H beside a point charge of −0.25 at a separation of 0.8: a short moment bootstrap, with its complete proof

An electron moves around two fixed point charges on the z axis: A, of charge 1, at z = −0.4, and B, of charge −0.25, at z = 0.4. Its distances are a from A and b from B. E is the ground-state energy. In atomic units, without the constant Coulomb energy between A and B,
  H = −∇²/2 + V, with V = 1/(4b) − 1/a.
A large variational calculation gives a computed E, which guides the searches but is not used in the proofs. The task is to bound E from both sides without a basis set, by a proof that can be checked by hand.

Use the prolate spheroidal coordinates λ = 5(a + b)/4 and μ = 5(a − b)/4, and let p = λ² − μ², so that λ ≥ 1, −1 ≤ μ ≤ 1 and V = 25μ/(8p) − 15λ/(8p). The lowest state is unique and has no nodes, so it is a function of λ and μ. With Δ = ∇²,
  |∇λ|² = 25(λ² − 1)/(4p), |∇μ|² = 25(1 − μ²)/(4p), ∇λ·∇μ = 0, Δλ = 25λ/(2p), Δμ = −25μ/(2p).

Let ψ be the lowest state, ⟨X⟩ the mean of X with weight |ψ|², and g = ∇ ln ψ. For any function f, ⟨f(H − E)⟩ = 0, which after integrating by parts reads
  ⟨f|g|²/2 + f(V − E) − Δf/4⟩ = 0.
For any vector field Y, integrating by parts gives
  ⟨Y·g + div Y/2⟩ = 0,
where div(h∇v) = ∇h·∇v + hΔv. Here Y and ∇f must stay bounded near the charges, have no jumps, and grow at most like a power, so that no boundary term is left. The bootstrap keeps a few of these identities, forgets that they come from a wave function, and allows any probability distribution of the configuration and of g that satisfies them. The bound is the lowest energy of any allowed distribution. An identity that this distribution already satisfies can't improve it alone. One that it violates may not either, if other distributions tie with it. To prove a bound, add the identities with multipliers, so that f and Y become sums. Completing the square in g gives
  ⟨f(V − E) − Δf/4 + div Y/2 − |Y|²/(2f)⟩ ≤ 0, provided that f ≥ 0.
So if the function in these brackets is nowhere negative with E₀ in place of E, then (E − E₀)⟨f⟩ ≥ 0, and E ≥ E₀. “Proved” means that this was verified rigorously for all configurations by Bernstein subdivision. Proved bounds are rounded outwards, the window comes from the printed bounds, and its percentage is rounded up. Limits are for ε → 0⁺, and a vanishing probability can still add to a mean that is large there. The distributions are rounded, so they meet even the kept identities only to within about 3% of their terms.

Each round scans a list of 18 simple identities for single additions, taking each f with its matching Y. It also looks for groups, by adding all the identities up to some degree and, if they gain, dropping the least useful in turn. It sets aside additions that gain too little, are numerically doubtful, or would bring more than 6 new identities or 12 in all. Of the rest it keeps the one with the largest estimate of ln(old gap/new gap)/(n + 1), even if another has a better bound. Here n is the number of identities added, and the gap is to the computed E. Any other additions shown are picked afterwards, and only if their bounds are worse and don't nearly tie. The tests on the distributions also come afterwards, and play no part in the choice.

Start with (1) and (2):
  (1) f = 1: ⟨|g|²⟩/2 + 25⟨μ/p⟩/8 − 15⟨λ/p⟩/8 − E = 0.
  (2) Y = ∇λ: ⟨∇λ·g⟩ + 25⟨λ/p⟩/4 = 0.
With f = 1 and Y = 0.8∇λ, E ≥ −2 is proved.
The allowed distribution with the lowest energy is about this one (computed), which no wave function has:
  probability 1 at λ = 1/ε + 1, μ = 0 (far away, in the midplane), with g = −0.8∇λ
  probability 1.6ε at λ = 1, μ = ε − 1 (at A), with g = −0.8∇λ

Round 1. Some of the candidate identities, tested on this distribution with E = −2:
  (3) f = λ: ⟨λ|g|²⟩/2 − 25⟨λ/p⟩/8 − 15⟨λ²/p⟩/8 + 25⟨λμ/p⟩/8 − E⟨λ⟩ = 0.
    Here the left side tends to +∞.
  (4) Y = λ∇λ: ⟨λ∇λ·g⟩ + 75⟨λ²/p⟩/8 − 25⟨1/p⟩/8 = 0.
    Here the left side tends to −∞.
  (5) Y = λ∇μ: ⟨λ∇μ·g⟩ − 25⟨λμ/p⟩/4 = 0.
    Here the left side is 0 + 5.00 ≈ 5.00.
  (6) f = μ: ⟨μ|g|²⟩/2 + 25⟨μ/p⟩/8 − 15⟨λμ/p⟩/8 + 25⟨μ²/p⟩/8 − E⟨μ⟩ = 0.
    Here the left side is 0 − 2.50 + 1.50 + 2.50 + 0 ≈ 1.50.
  (7) Y = μ∇λ: ⟨μ∇λ·g⟩ + 25⟨λμ/p⟩/4 = 0.
    Here the left side is 0 − 5.00 ≈ −5.00.
  (8) Y = ∇μ: ⟨∇μ·g⟩ − 25⟨μ/p⟩/4 = 0.
    Here the left side is 0 + 5.00 ≈ 5.00.
Adding identities to those kept so far would give (computed):
  (3) and (4): E ≥ −1.11
  (5): E ≥ −1.00
  (6) and (7): E ≥ −1.16
  (8): E ≥ −0.39
Keep (8). With f = 1 and Y = 0.353∇λ + 0.46∇μ, E ≥ −0.39 is proved.
The allowed distribution with the lowest energy is about this one (computed), which no wave function has:
  probability 0.77 at λ = 1/ε + 1, μ = 0 (far away, in the midplane), with g = −0.353∇λ − 0.46∇μ
  probability 0.23 at λ = 1, μ = −0.39 (between A and B, 0.24 from A), with g = −0.353∇λ − 0.46∇μ

Round 2. Some of the candidate identities, tested on this distribution with E = −0.39:
  (7) as above.
    Here the left side is 0 − 0.661 ≈ −0.661.
  (6) as above.
    Here the left side is −0.059 − 0.331 + 0.198 + 0.129 − 0.035 ≈ −0.098.
  (5) as above.
    Here the left side is −0.661 + 0.661 ≈ 0.000.
  (3) as above.
    Here the left side tends to +∞.
Adding identities to those kept so far would give (computed):
  (7): no gain (meaning under about 1% of what is left to gain)
  (6) and (7): E ≥ −0.369
  (5): no gain
  (3): E ≥ −0.340
Keep (3). The optimum is near f = 1 + 0.0158λ and Y = 0.373∇λ + 0.476∇μ.
The search goes on, and adds identities in two more rounds. A short proof is then sought for each round in turn, from the last back, and this is the latest round that gives one. The best bound proved along the way, by Bernstein subdivision, is E ≥ −0.326, with f = 1 + 0.013λ − 0.058μ − 0.016μ² and Y = (0.36 − 0.014μ − 0.008μ²)∇λ + 0.472∇μ.

No short proof is found for E₀ = −0.343, so settle for E₀ = −0.35. Try larger and larger scales for the multipliers, rounding them to whole numbers one at a time and optimizing the rest again. The shortest proof found has f = 70 + λ and Y = 26∇λ + 33∇μ. Then
  Δf = 25λ/(2p)
  div Y = 25(26λ − 33μ)/(2p)
  |Y|² = 4225(λ² − 1)/p + 27225(1 − μ²)/(4p)
  U = f(V − E₀) − Δf/4 + div Y/2 = 0.25(12.5λ(9 + μ) + 50μ + 98p − 7.5λ² + 1.4λp)/p
No term of f is negative, so it remains to show that 2fU ≥ |Y|². Multiply by D = 20(λ² − μ²), which is positive:
  2DU = 1125λ + 500μ + 905λ² + 125λμ − 980μ² + 14λ³ − 14λμ²
  D|Y|² = 51625 + 84500λ² − 136125μ²
  N = D(2fU − |Y|²) = −51625 + 78750λ + 35000μ − 20025λ² + 9250λμ + 67525μ² + 1885λ³ + 125λ²μ − 1960λμ² + 14λ⁴ − 14λ²μ²
N/(Df²) is lowest near λ = 1, μ = −0.33, so try simple squares, including some that are small there, along with factors that can't be negative in any configuration, and choose among them by linear programming:
  N = 1860(5 − λ)²(λ − 1) + 6700(1 + 3μ)² + 100(1 − μ²)(46 + 3λ)(λ − 1) + 4175(1 + μ)²/2 + 125(1 + μ)(75 + λ)(λ − 1) + 125/2 + 100λ + 10λ² + 1075μ²/2 + 25λ³ + 2340λμ² + 14λ⁴ + 286λ²μ²
In the final forms, every term is a product of squares and of factors that are nonnegative in the allowed ranges, so N ≥ 0 everywhere, and E ≥ −0.35.

For an upper bound, try ψ = P exp(−S), with S = αλ and P a polynomial. With the parameters optimized (computed), a constant polynomial gives −0.2625.
For one more term in it, 10 candidates are tried. The best, and a few of those that do clearly worse, would give:
  λ³: −0.2625
  μ: −0.3151
  λ: −0.2625
  λ²μ²: −0.2625
Keep μ.

Take S = λ/3 and P = 2 − μ. By the variational principle E ≤ ⟨WP² + |∇P|²/2⟩/⟨P²⟩, where ⟨X⟩ is now the mean of X with weight exp(−2S). Here
  W = V + ΔS/2 − |∇S|²/2 = 5(5 + 3λ + 45μ − 5λ²)/(72p)
  P² = 4 − 4μ + μ²
  |∇P|²/2 = 25(1 − μ²)/(8p)
The volume element is proportional to λ² − μ², with μ from −1 to 1 and λ from 1 to ∞. Every integrand is then a polynomial times exp(−kλ), and the integrals Aₙ of λⁿ exp(−kλ) obey Aₙ = A₀ + nAₙ₋₁/k. This gives ⟨1/p⟩ = 6/49, ⟨λ/p⟩ = 15/49, ⟨μ/p⟩ = 0, ⟨λ²/p⟩ = 51/49, ⟨λμ/p⟩ = 0, ⟨μ²/p⟩ = 2/49, ⟨μ⟩ = 0, ⟨λ²μ/p⟩ = 0, ⟨λμ²/p⟩ = 5/49, ⟨μ³/p⟩ = 0, ⟨μ²⟩ = 79/245 and ⟨λ²μ²/p⟩ = 17/49.
With the exact means, ⟨P²⟩ = 1059/245 and ⟨WP² + |∇P|²/2⟩ = −200/147, which proves E ≤ −0.3147.

Together, −0.35 ≤ E ≤ −0.3147, a window of 0.0353. The continuum starts at 0, so the state is bound, and the window is at most 12% of its binding energy.